# A lower bound from local energies: 6 electrons in 5 orbitals of thioformaldehyde

Thioformaldehyde (CH₂S, SMILES C=S). It lies in the xy plane. Bond lengths in Å: C–S 1.61; C–H4 1.08. We keep 6 electrons in 5 atom-centred combinations of RHF/def2-SVP orbitals, and freeze the other 18. They are 1 = pz(C), 2 = pz(S), 3 = p(S), 4 = sp(C→H4), 5 = s(H4). Only the Coulomb integrals (pp|qq) and the larger exchange integrals (pq|pq) are kept, and the mean field of the others is included in h.

H = Σ h_pq E_pq + ½ Σ (pq|rs) (E_pq E_rs − δ_qr E_ps), where E_pq = a†_p↑ a_q↑ + a†_p↓ a_q↓. It is defined by these rounded integrals, in units of 10 millihartree, with h_pq = h_qp and (pq|rs) = (qp|rs) = (rs|pq). Any others are zero.
h11 = −224, h22 = −204, h33 = −204, h44 = −242, h55 = −188, h12 = −11, h34 = −9, h35 = 3, h45 = −40
(11|11) = 60, (11|22) = 29, (11|33) = 28, (11|44) = 61, (11|55) = 38, (22|22) = 48, (22|33) = 43, (22|44) = 28, (22|55) = 21, (33|33) = 48, (33|44) = 27, (33|55) = 21, (44|44) = 82, (44|55) = 51, (55|55) = 80
(14|14) = 6, (23|23) = 3

Proved bounds are rounded outwards, and the gaps between them come from the printed numbers. Means, estimates and other approximate numbers below are rounded one at a time, so a list of them can miss its exact total in the last digit, and one that shows as zero may just be small. The bounds and gains that are used to compare choices come from unrounded coefficients, so a proof with rounded ones can differ from them. Choices that are combined are tuned again together, so their gains do not simply add.

The aim is to bound the lowest energy E with three up and three down electrons from below, using only a guess at the sizes of the ground state's amplitudes.

## A trial state

For an upper bound use a Gutzwiller state ψ. Start from the determinant with these molecular orbitals, given as unnormalized combinations of orbitals 1 to 5:
two electrons in each of (4, 5, 0, 0, 0), (0, 0, 20, 1, −2) and (0, 0, 0, 20, 19)
Expand it in occupations of the original orbitals, and multiply each term by g_p for every doubly occupied p, with g = (0.6, 0.6, 0.8, 0.9, 0.75).
Let z1 be the number of electrons in orbital 1 minus one, m1 its up electrons minus its down electrons, and so on. Summing exactly over the determinants of ψ gives, after rounding,
⟨z⟩ ≈ (−0.12, 0.12, 0.97, 0.13, −0.10)
⟨z²⟩ ≈ (0.28, 0.28, 0.97, 0.42, 0.41)
The off-diagonal elements of h contribute −100.14 to its energy and the rest of H −740.02, both rounded up, so E ≤ −840.16.

## One square for each pair of determinants

Choose any positive number u_I for each determinant I. If H connects I and J by the element t, take the vector v = u_J |I⟩ ± u_I |J⟩, with the sign of t. The nonnegative operator |t| v v†/(u_I u_J) has that same element, and has |t| u_J/u_I and |t| u_I/u_J on its diagonal. Subtracting one of these for every such pair leaves a diagonal operator, with the values
e_I = H_II − Σ_J |H_IJ| u_J/u_I, summed over J ≠ I.
So E is at least the lowest of these local energies, which is Barta's inequality. The off-diagonal elements of H are the h_pq, for an electron that moves between p and q, and the exchange integrals (pq|pq), for two opposite spins that change places or a pair that moves. Measure the local energies from −761, the lowest H_II, and write a determinant by what each orbital holds.

Taking every u = 1 gives Gershgorin's bound.

The lowest local energies are those of these determinants, and of any with the same sum:
|↑↓2↑↓⟩: 0 − 2·40 − 2·11 − 9 − 3 = −114
|↑2↓↑↓⟩: 2 − 2·40 − 2·9 − 11 = −107
|↑↓2↓↑⟩: 6 − 2·40 − 2·11 − 9 − 6 − 3 = −114
So E ≥ −761 − 114 = −875. The mean local energy, weighted by u², is about −25.12.
That mean is the energy of u itself when the signs are ignored, so no choice of u can give a bound above it.

## Improving the guess

Raising u for a determinant raises its own local energy and lowers its neighbours'. So u should grow where the local energy is lowest. Take u to be a product of factors g^f, like a Jastrow factor, where each f is a simple function of the occupations. These are the families to try:
- each orbital's charge: z1, z2, z3, z4, z5
- Gutzwiller factors: z1², z2², z3², z4², z5²
- spins across the strong hops: m4 m5
- charges across the strong hops: z4 z5
- both ends of a strong hop charged: z4² z5²
- other pairs of charges: z1 z2, z1 z3, z1 z4, z1 z5, z2 z3
- other coupled spins: m1 m2, m1 m4, m2 m3, m3 m4, m3 m5
A family is promising if it accounts for much of the variation in the local energy. So each round shows the share of its variance, weighted by u², that a least-squares fit gains from the family. But the bound depends only on the lowest local energies, so a family helps only if it tells those determinants from their neighbours. The last column is the lowest local energy with that family added, when all the g are tuned to make it highest (computed, not proved). We take the best by that column, for up to four rounds. After each choice we tune the g with a preference for values near 1, round them, and then adjust them in steps of 0.01 to raise the bound. That preference, as well as the rounding, can leave the bound below the value in the table.

## Round 1

| family | share of the variance | lowest local energy |
| --- | --- | --- |
| each orbital's charge | 55% | −108.8 |
| Gutzwiller factors | 17% | −97.6 |
| spins across the strong hops | 18% | −101.5 |
| charges across the strong hops | 36% | −103.7 |
| both ends of a strong hop charged | 5% | −102.9 |
| other pairs of charges | 6% | −107.0 |
| other coupled spins | 3% | −98.9 |

Take Gutzwiller factors. Tuning, rounding and adjusting the g gives
u = 0.58^(z1²) · 1.63^(z2²) · 1.76^(z3²) · 0.79^(z4²) · 1.12^(z5²)

The lowest local energies are those of these determinants, and of any with the same sum, where the ratios are shown rounded:
|↑2↓↑↓⟩: 2 − 80·0.8848 − 18·1.3904 − 11·0.3558 ≈ −97.73
|02220⟩: 25 − 80·1.1302 − 22·1.0578 − 6·1.0000 − 6·0.5073 ≈ −97.73
|2↑↓↑↓⟩: 32 − 80·0.8848 − 11·2.8103 − 18·1.3904 − 3·1.0000 ≈ −97.72
So E ≥ −761 − 97.74 = −858.74. The mean local energy, weighted by u², is about −20.84.

## Round 2

| family | share of the variance | lowest local energy |
| --- | --- | --- |
| each orbital's charge | 36% | −90.5 |
| spins across the strong hops | 7% | −96.5 |
| charges across the strong hops | 50% | −93.4 |
| both ends of a strong hop charged | 2% | −95.7 |
| other pairs of charges | 6% | −90.9 |
| other coupled spins | 8% | −94.7 |

Take each orbital's charge. Tuning, rounding and adjusting the g gives
u = 0.64^(z1²) · 1.25^(z2²) · 0.88^(z3²) · 0.83^(z4²) · 1.02^(z5²) · 0.83^(z1) · 0.91^(z2) · 2.13^(z3) · 0.85^(z4) · 0.74^(z5)

The lowest local energies are those of these determinants, and of any with the same sum, where the ratios are shown rounded:
|↑↓2↑↓⟩: 0 − 40·0.9724 − 40·0.7370 − 11·0.8771 − 11·0.7297 − 9·0.3764 − 3·0.4027 ≈ −90.65
|↑↓2↓↑⟩: 6 − 40·0.9724 − 40·0.7370 − 11·0.8771 − 11·0.7297 − 6·1.0000 − 9·0.3764 − 3·0.4027 ≈ −90.65
|2↑↓02⟩: 62 − 80·1.3568 − 11·2.1414 − 3·2.4833 − 6·1.0488 − 9·0.4231 − 3·1.0000 ≈ −90.65
So E ≥ −761 − 90.65 = −851.65. The mean local energy, weighted by u², is about −42.05.

## Round 3

| family | share of the variance | lowest local energy |
| --- | --- | --- |
| spins across the strong hops | 26% | −88.7 |
| charges across the strong hops | 43% | −86.4 |
| both ends of a strong hop charged | 12% | −88.1 |
| other pairs of charges | 48% | −82.3 |
| other coupled spins | 29% | −87.0 |

Take other pairs of charges. Tuning, rounding and adjusting the g gives
u = 0.67^(z1²) · 0.58^(z2²) · 0.78^(z3²) · 0.87^(z4²) · 0.95^(z5²) · 0.67^(z1) · 1.77^(z2) · 3^(z3) · 0.57^(z4) · 0.5^(z5) · 0.64^(z1 z2) · 0.63^(z1 z3) · 1.52^(z1 z4) · 1.66^(z1 z5) · 0.29^(z2 z3)

The lowest local energies are those of these determinants, and of any with the same sum, where the ratios are shown rounded:
|↑↓2↑↓⟩: 0 − 40·0.9422 − 40·0.7250 − 11·0.7384 − 11·0.4993 − 9·0.2119 − 3·0.2030 ≈ −82.82
|↑2↓↑↓⟩: 2 − 40·0.9422 − 40·0.7250 − 9·1.0358 − 11·0.4373 − 9·0.4446 ≈ −82.82
|↑↓2↓↑⟩: 6 − 40·0.9422 − 40·0.7250 − 11·0.7384 − 6·1.0000 − 11·0.4993 − 9·0.2119 − 3·0.2030 ≈ −82.82
So E ≥ −761 − 82.83 = −843.83. The mean local energy, weighted by u², is about −56.86.

## Round 4

| family | share of the variance | lowest local energy |
| --- | --- | --- |
| spins across the strong hops | 48% | −81.4 |
| charges across the strong hops | 0% | −82.3 |
| both ends of a strong hop charged | 1% | −81.4 |
| other coupled spins | 49% | −79.9 |

Take other coupled spins. Tuning, rounding and adjusting the g gives
u = 0.91^(z1²) · 0.96^(z2²) · 0.88^(z3²) · 0.98^(z4²) · 0.85^(z5²) · 0.64^(z1) · 1.47^(z2) · 2.56^(z3) · 0.7^(z4) · 0.61^(z5) · 0.51^(z1 z2) · 0.75^(z1 z3) · 1.29^(z1 z4) · 1.42^(z1 z5) · 0.4^(z2 z3) · 0.35^(m1 m2) · 1.03^(m1 m4) · 0.96^(m2 m3) · 1.68^(m3 m4) · 1.76^(m3 m5)

The lowest local energies are those of these determinants, and of any with the same sum, where the ratios are shown rounded:
|↑↓2↑↓⟩: 0 − 40·0.92806 − 40·0.70476 − 11·0.71303 − 11·0.47516 − 9·0.17498 − 3·0.13152 ≈ −80.35
|↑2↓↑↓⟩: 2 − 40·0.8859 − 40·0.6727 − 9·1.1691 − 9·0.5463 − 11·0.4174 ≈ −80.37
|20202⟩: 65 − 80·1.2515 − 22·1.8562 − 18·0.1298 − 6·0.2743 − 3·0.1525 ≈ −80.40
So E ≥ −761 − 80.4 = −841.4. The mean local energy, weighted by u², is about −72.21.

## Where the slack is

The bound is about 1.24 below the upper bound. In ψ the squares account for 0.54 of that, and local energies above the lowest for 0.70. A perfect u would give about −840.58 (computed, not proved), which is the lowest energy if every off-diagonal element of H is made negative. The rest of the way to E is the price of ignoring the signs, which can't all be favourable around every loop of moves.

## Result

So −841.40 ≤ E ≤ −840.16 is proved for this Hamiltonian. The window is 1.24 wide (about 12 millihartree). Diagonalizing in floating point gives E ≈ −840.57, which isn't part of the proof.

# The same method for 6 electrons in 5 orbitals of thioformaldehyde with its C–H4 bond stretched to 1.25 Å

Thioformaldehyde (CH₂S, SMILES C=S), with its C–H4 bond stretched from 1.08 to 1.25 Å. It lies in the xy plane. Bond lengths in Å: C–S 1.61. We keep 6 electrons in 5 atom-centred combinations of RHF/def2-SVP orbitals, and freeze the other 18. They are 1 = pz(C), 2 = pz(S), 3 = p(S), 4 = sp(C→H4), 5 = s(H4). Only the Coulomb integrals (pp|qq) and the larger exchange integrals (pq|pq) are kept, and the mean field of the others is included in h.

H = Σ h_pq E_pq + ½ Σ (pq|rs) (E_pq E_rs − δ_qr E_ps), where E_pq = a†_p↑ a_q↑ + a†_p↓ a_q↓. It is defined by these rounded integrals, in units of 10 millihartree, with h_pq = h_qp and (pq|rs) = (qp|rs) = (rs|pq). Any others are zero.
h11 = −220, h22 = −203, h33 = −203, h44 = −236, h55 = −183, h12 = −11, h34 = −9, h35 = 2, h45 = −31
(11|11) = 60, (11|22) = 29, (11|33) = 28, (11|44) = 59, (11|55) = 35, (22|22) = 48, (22|33) = 43, (22|44) = 27, (22|55) = 20, (33|33) = 48, (33|44) = 27, (33|55) = 20, (44|44) = 78, (44|55) = 46, (55|55) = 77
(14|14) = 6, (23|23) = 3

The aim is to bound the lowest energy E with three up and three down electrons from below, using only a guess at the sizes of the ground state's amplitudes.

## A trial state

For an upper bound use a Gutzwiller state ψ. Start from the determinant with these molecular orbitals, given as unnormalized combinations of orbitals 1 to 5:
two electrons in each of (4, 5, 0, 0, 0), (0, 0, 20, 1, −2) and (0, 0, 0, 1, 1)
Expand it in occupations of the original orbitals, and multiply each term by g_p for every doubly occupied p, with g = (0.6, 0.6, 0.75, 0.9, 0.7).
Summing exactly over the determinants of ψ gives, after rounding,
⟨z⟩ ≈ (−0.12, 0.12, 0.97, 0.11, −0.08)
⟨z²⟩ ≈ (0.28, 0.28, 0.97, 0.40, 0.39)
The off-diagonal elements of h contribute −82.259 to its energy and the rest of H −735.541, both rounded up, so E ≤ −817.80.

## One square for each pair of determinants

The off-diagonal elements of H are the h_pq, for an electron that moves between p and q, and the exchange integrals (pq|pq), for two opposite spins that change places or a pair that moves. Measure the local energies from −757, the lowest H_II, and write a determinant by what each orbital holds.

Taking every u = 1 gives Gershgorin's bound.

The lowest local energies are those of these determinants, and of any with the same sum:
|↑↓2↑↓⟩: 0 − 2·31 − 2·11 − 9 − 2 = −95
|↑2↓↑↓⟩: 1 − 2·31 − 2·9 − 11 = −90
|↑↓2↓↑⟩: 6 − 2·31 − 2·11 − 9 − 6 − 2 = −95
So E ≥ −757 − 95 = −852. The mean local energy, weighted by u², is about −16.40.

## Improving the guess

Take u to be a product of factors g^f, like a Jastrow factor, where each f is a simple function of the occupations. These are the families to try:
- each orbital's charge: z1, z2, z3, z4, z5
- Gutzwiller factors: z1², z2², z3², z4², z5²
- spins across the strong hops: m1 m2, m4 m5
- charges across the strong hops: z1 z2, z4 z5
- both ends of a strong hop charged: z1² z2², z4² z5²
- other pairs of charges: z1 z3, z1 z4, z1 z5, z2 z3, z2 z4
- other coupled spins: m1 m4, m2 m3, m3 m4, m3 m5
The last column is the lowest local energy with that family added, when all the g are tuned to make it highest (computed, not proved).

## Round 1

| family | share of the variance | lowest local energy |
| --- | --- | --- |
| each orbital's charge | 52% | −90.8 |
| Gutzwiller factors | 21% | −77.7 |
| spins across the strong hops | 18% | −80.3 |
| charges across the strong hops | 30% | −83.3 |
| both ends of a strong hop charged | 7% | −81.6 |
| other pairs of charges | 16% | −95.0 |
| other coupled spins | 0% | −89.7 |

Take Gutzwiller factors. Tuning, rounding and adjusting the g gives
u = 0.6^(z1²) · 1.63^(z2²) · 1.66^(z3²) · 0.8^(z4²) · 1.02^(z5²)

The lowest local energies are those of these determinants, and of any with the same sum, where the ratios are shown rounded:
|↑↓2↑↓⟩: 0 − 62·0.816 − 22·0.978 − 9·0.482 − 2·0.614 ≈ −77.67
|02220⟩: 29 − 62·1.2255 − 22·1.0225 − 6·1.0000 − 4·0.5906 ≈ −77.84
|2↑↓02⟩: 59 − 62·1.2255 − 11·2.7167 − 9·2.0750 − 9·1.0000 − 2·1.6275 ≈ −77.79
So E ≥ −757 − 77.84 = −834.84. The mean local energy, weighted by u², is about −15.08.

## Round 2

| family | share of the variance | lowest local energy |
| --- | --- | --- |
| each orbital's charge | 33% | −72.2 |
| spins across the strong hops | 7% | −76.8 |
| charges across the strong hops | 49% | −73.7 |
| both ends of a strong hop charged | 3% | −76.1 |
| other pairs of charges | 13% | −71.2 |
| other coupled spins | 2% | −76.4 |

Take other pairs of charges. Tuning, rounding and adjusting the g gives
u = 0.53^(z1²) · 1.25^(z2²) · 1.29^(z3²) · 0.76^(z4²) · 1.06^(z5²) · 0.95^(z1 z3) · 0.85^(z1 z4) · 0.93^(z1 z5) · 1.02^(z2 z3) · 1.08^(z2 z4)

The lowest local energies are those of these determinants, and of any with the same sum, where the ratios are shown rounded:
|↑↓2↑↓⟩: 0 − 62·0.8056 − 11·0.7113 − 11·0.6170 − 9·0.5891 − 2·0.8217 ≈ −71.50
|↑2↓↑↓⟩: 1 − 31·0.870 − 31·0.746 − 9·1.038 − 9·0.926 − 11·0.424 ≈ −71.44
|↑↓2↓↑⟩: 6 − 62·0.8056 − 11·0.7113 − 11·0.6170 − 6·1.0000 − 9·0.5891 − 2·0.8217 ≈ −71.50
So E ≥ −757 − 71.51 = −828.51. The mean local energy, weighted by u², is about −18.74.

## Round 3

| family | share of the variance | lowest local energy |
| --- | --- | --- |
| each orbital's charge | 57% | −64.1 |
| spins across the strong hops | 9% | −69.7 |
| charges across the strong hops | 57% | −66.9 |
| both ends of a strong hop charged | 2% | −68.6 |
| other coupled spins | 3% | −69.1 |

Take each orbital's charge. Tuning, rounding and adjusting the g gives
u = 0.86^(z1²) · 0.71^(z2²) · 0.76^(z3²) · 0.87^(z4²) · 0.89^(z5²) · 0.88^(z1 z3) · 1.87^(z1 z4) · 1.98^(z1 z5) · 0.34^(z2 z3) · 1.06^(z2 z4) · 0.52^(z1) · 1.63^(z2) · 2.97^(z3) · 0.65^(z4) · 0.59^(z5)

The lowest local energies are those of these determinants, and of any with the same sum, where the ratios are shown rounded:
|↑↓2↑↓⟩: 0 − 31·0.853 − 31·0.703 − 11·0.739 − 11·0.504 − 9·0.251 − 2·0.233 ≈ −64.63
|↑2↓↑↓⟩: 1 − 31·0.9042 − 31·0.6630 − 9·0.9691 − 11·0.3864 − 9·0.4511 ≈ −64.62
|↑↓2↓↑⟩: 6 − 31·0.853 − 31·0.703 − 11·0.739 − 6·1.000 − 11·0.504 − 9·0.251 − 2·0.233 ≈ −64.63
So E ≥ −757 − 64.64 = −821.64. The mean local energy, weighted by u², is about −40.69.

## Round 4

| family | share of the variance | lowest local energy |
| --- | --- | --- |
| spins across the strong hops | 39% | −63.3 |
| charges across the strong hops | 0% | −64.1 |
| both ends of a strong hop charged | 1% | −63.3 |
| other coupled spins | 11% | −63.3 |

Take spins across the strong hops. Tuning, rounding and adjusting the g gives
u = 0.91^(z1²) · 0.8^(z2²) · 0.79^(z3²) · 1.27^(z4²) · 1.08^(z5²) · 1.02^(z1 z3) · 1.63^(z1 z4) · 1.74^(z1 z5) · 0.43^(z2 z3) · 1.06^(z2 z4) · 0.53^(z1) · 1.5^(z2) · 3.09^(z3) · 0.68^(z4) · 0.61^(z5) · 0.85^(m1 m2) · 0.56^(m4 m5)

The lowest local energies are those of these determinants, and of any with the same sum, where the ratios are shown rounded:
|↑↓2↑↓⟩: 0 − 31·0.8562 − 31·0.6890 − 11·0.7383 − 11·0.5186 − 9·0.1981 − 2·0.1511 ≈ −63.81
|↑2↓↑↓⟩: 1 − 31·0.9076 − 31·0.6500 − 9·1.0357 − 11·0.4019 − 9·0.3048 ≈ −63.77
|02↑2↓⟩: 16 − 9·3.2722 − 31·0.6742 − 22·0.8780 − 2·3.1703 − 6·0.5407 − 2·0.2296 ≈ −63.71
So E ≥ −757 − 63.82 = −820.82. The mean local energy, weighted by u², is about −51.38.

## Where the slack is

The bound is about 3.02 below the upper bound. In ψ the squares account for 0.88 of that, and local energies above the lowest for 2.14. A perfect u would give about −818.32 (computed, not proved), which is the lowest energy if every off-diagonal element of H is made negative. The rest of the way to E is the price of ignoring the signs, which can't all be favourable around every loop of moves.

## Result

So −820.82 ≤ E ≤ −817.80 is proved for this Hamiltonian. The window is 3.02 wide (about 30 millihartree). Diagonalizing in floating point gives E ≈ −818.31, which isn't part of the proof.

# The same method for 6 electrons in 5 orbitals of thioformaldehyde with its C–H4 bond stretched to 2.45 Å

Thioformaldehyde (CH₂S, SMILES C=S), with its C–H4 bond stretched from 1.08 to 2.45 Å. It lies in the xy plane. Bond lengths in Å: C–S 1.61. We keep 6 electrons in 5 atom-centred combinations of RHF/def2-SVP orbitals, and freeze the other 18. They are 1 = pz(C), 2 = pz(S), 3 = p(S), 4 = sp(C→H4), 5 = s(H4). Only the Coulomb integrals (pp|qq) and the larger exchange integrals (pq|pq) are kept, and the mean field of the others is included in h.

H = Σ h_pq E_pq + ½ Σ (pq|rs) (E_pq E_rs − δ_qr E_ps), where E_pq = a†_p↑ a_q↑ + a†_p↓ a_q↓. It is defined by these rounded integrals, in units of 10 millihartree, with h_pq = h_qp and (pq|rs) = (qp|rs) = (rs|pq). Any others are zero.
h11 = −202, h22 = −198, h33 = −198, h44 = −206, h55 = −142, h12 = −11, h34 = −9, h35 = 2, h45 = −7
(11|11) = 61, (11|22) = 29, (11|33) = 28, (11|44) = 54, (11|55) = 22, (22|22) = 49, (22|33) = 43, (22|44) = 27, (22|55) = 15, (33|33) = 48, (33|44) = 27, (33|55) = 15, (44|44) = 61, (44|55) = 26, (55|55) = 60
(14|14) = 4, (23|23) = 3

The aim is to bound the lowest energy E with three up and three down electrons from below, using only a guess at the sizes of the ground state's amplitudes.

## A trial state

For an upper bound use a Gutzwiller state ψ. Start from the determinant with these molecular orbitals, given as unnormalized combinations of orbitals 1 to 5:
two electrons in each of (3, 4, 0, 0, 0), (0, 0, 4, 1, −1) and (0, 0, 2, 11, 20)
Expand it in occupations of the original orbitals, and multiply each term by g_p for every doubly occupied p, with g = (0.6, 0.6, 0.7, 0.75, 0.2).
Summing exactly over the determinants of ψ gives, after rounding,
⟨z⟩ ≈ (−0.15, 0.15, 0.84, 0.12, 0.04)
⟨z²⟩ ≈ (0.30, 0.30, 0.85, 0.23, 0.14)
The off-diagonal elements of h contribute −35.96 to its energy and the rest of H −688.07, both rounded up, so E ≤ −724.03.

## One square for each pair of determinants

The off-diagonal elements of H are the h_pq, for an electron that moves between p and q, and the exchange integrals (pq|pq), for two opposite spins that change places or a pair that moves. Measure the local energies from −704, the lowest H_II, and write a determinant by what each orbital holds.

Taking every u = 1 gives Gershgorin's bound.

The lowest local energies are those of these determinants, and of any with the same sum:
|↑↓2↑↓⟩: 0 − 2·11 − 2·7 − 9 − 2 = −47
|↑2↓↑↓⟩: 2 − 2·9 − 2·7 − 11 = −41
|↑↓2↓↑⟩: 4 − 2·11 − 2·7 − 9 − 4 − 2 = −47
So E ≥ −704 − 47 = −751. The mean local energy, weighted by u², is about 5.24.

## Improving the guess

Take u to be a product of factors g^f, like a Jastrow factor, where each f is a simple function of the occupations. These are the families to try:
- each orbital's charge: z1, z2, z3, z4, z5
- Gutzwiller factors: z1², z2², z3², z4², z5²
- spins across the strong hops: m1 m2, m3 m4, m4 m5
- charges across the strong hops: z1 z2, z3 z4, z4 z5
- both ends of a strong hop charged: z1² z2², z3² z4², z4² z5²
- other pairs of charges: z1 z3, z1 z4, z1 z5, z2 z3, z2 z4
- other coupled spins: m1 m4, m2 m3, m3 m5
The last column is the lowest local energy with that family added, when all the g are tuned to make it highest (computed, not proved).

## Round 1

| family | share of the variance | lowest local energy |
| --- | --- | --- |
| each orbital's charge | 44% | −42.4 |
| Gutzwiller factors | 36% | −34.6 |
| spins across the strong hops | 12% | −40.9 |
| charges across the strong hops | 5% | −40.0 |
| both ends of a strong hop charged | 18% | −39.0 |
| other pairs of charges | 28% | −47.0 |
| other coupled spins | 1% | −44.7 |

Take Gutzwiller factors. Tuning, rounding and adjusting the g gives
u = 0.9^(z1²) · 0.98^(z2²) · 1.09^(z3²) · 1.05^(z4²) · 0.4^(z5²)

The lowest local energies are those of these determinants, and of any with the same sum, where the ratios are shown rounded:
|↑↓2↑↓⟩: 0 − 22·0.882 − 9·0.963 − 14·0.420 − 2·0.367 ≈ −34.69
|↑↓2↓↑⟩: 4 − 22·0.882 − 9·0.963 − 14·0.420 − 4·1.000 − 2·0.367 ≈ −34.69
|02↑2↓⟩: 8 − 22·1.1338 − 9·1.0381 − 4·1.0000 − 7·0.3810 − 4·0.4360 ≈ −34.70
So E ≥ −704 − 34.7 = −738.7. The mean local energy, weighted by u², is about −2.78.

## Round 2

| family | share of the variance | lowest local energy |
| --- | --- | --- |
| each orbital's charge | 44% | −31.5 |
| spins across the strong hops | 7% | −34.6 |
| charges across the strong hops | 11% | −32.7 |
| both ends of a strong hop charged | 1% | −34.6 |
| other pairs of charges | 51% | −28.0 |
| other coupled spins | 2% | −34.6 |

Take other pairs of charges. Tuning, rounding and adjusting the g gives
u = 0.54^(z1²) · 1.19^(z2²) · 1.26^(z3²) · 0.79^(z4²) · 0.61^(z5²) · 1.05^(z1 z3) · 0.61^(z1 z4) · 0.64^(z1 z5) · 1.41^(z2 z3) · 1.25^(z2 z4)

The lowest local energies are those of these determinants, and of any with the same sum, where the ratios are shown rounded:
|↑↓2↑↓⟩: 0 − 11·0.8629 − 14·0.4819 − 9·0.6270 − 11·0.4785 − 2·0.4841 ≈ −28.11
|↑↓2↓↑⟩: 4 − 11·0.8629 − 14·0.4819 − 9·0.6270 − 11·0.4785 − 4·1.0000 − 2·0.4841 ≈ −28.11
|02202⟩: 71 − 14·2.7215 − 22·1.5198 − 18·1.5330 ≈ −28.13
So E ≥ −704 − 28.14 = −732.14. The mean local energy, weighted by u², is about −6.81.

## Round 3

| family | share of the variance | lowest local energy |
| --- | --- | --- |
| each orbital's charge | 38% | −24.0 |
| spins across the strong hops | 11% | −27.5 |
| charges across the strong hops | 38% | −24.0 |
| both ends of a strong hop charged | 1% | −26.4 |
| other coupled spins | 4% | −27.5 |

Take each orbital's charge. Tuning, rounding and adjusting the g gives
u = 0.8^(z1²) · 0.78^(z2²) · 0.98^(z3²) · 0.88^(z4²) · 0.44^(z5²) · 1.16^(z1 z3) · 1.09^(z1 z4) · 1.26^(z1 z5) · 0.64^(z2 z3) · 1.09^(z2 z4) · 0.5^(z1) · 1.13^(z2) · 1.79^(z3) · 0.93^(z4) · 1.06^(z5)

The lowest local energies are those of these determinants, and of any with the same sum, where the ratios are shown rounded:
|↑↓2↑↓⟩: 0 − 11·0.7781 − 11·0.5004 − 9·0.4665 − 7·0.4413 − 7·0.3397 − 2·0.2659 ≈ −24.26
|↑↓2↓↑⟩: 4 − 11·0.7781 − 11·0.5004 − 9·0.4665 − 4·1.0000 − 7·0.4413 − 7·0.3397 − 2·0.2659 ≈ −24.26
|02202⟩: 71 − 14·2.8550 − 22·1.6194 − 18·1.0919 ≈ −24.25
So E ≥ −704 − 24.27 = −728.27. The mean local energy, weighted by u², is about −11.59.

## Round 4

| family | share of the variance | lowest local energy |
| --- | --- | --- |
| spins across the strong hops | 23% | −24.0 |
| charges across the strong hops | 0% | −24.0 |
| both ends of a strong hop charged | 1% | −24.0 |
| other coupled spins | 6% | −24.0 |

None of these beats the previous table's best by more than 2 millihartree, so stop.

## Where the slack is

The bound is about 4.24 below the upper bound. In ψ the squares account for 2.56 of that, and local energies above the lowest for 1.68. A perfect u would give about −725.46 (computed, not proved), which is the lowest energy if every off-diagonal element of H is made negative. The rest of the way to E is the price of ignoring the signs, which can't all be favourable around every loop of moves.

## Result

So −728.27 ≤ E ≤ −724.03 is proved for this Hamiltonian. The window is 4.24 wide (about 42 millihartree). Diagonalizing in floating point gives E ≈ −725.40, which isn't part of the proof.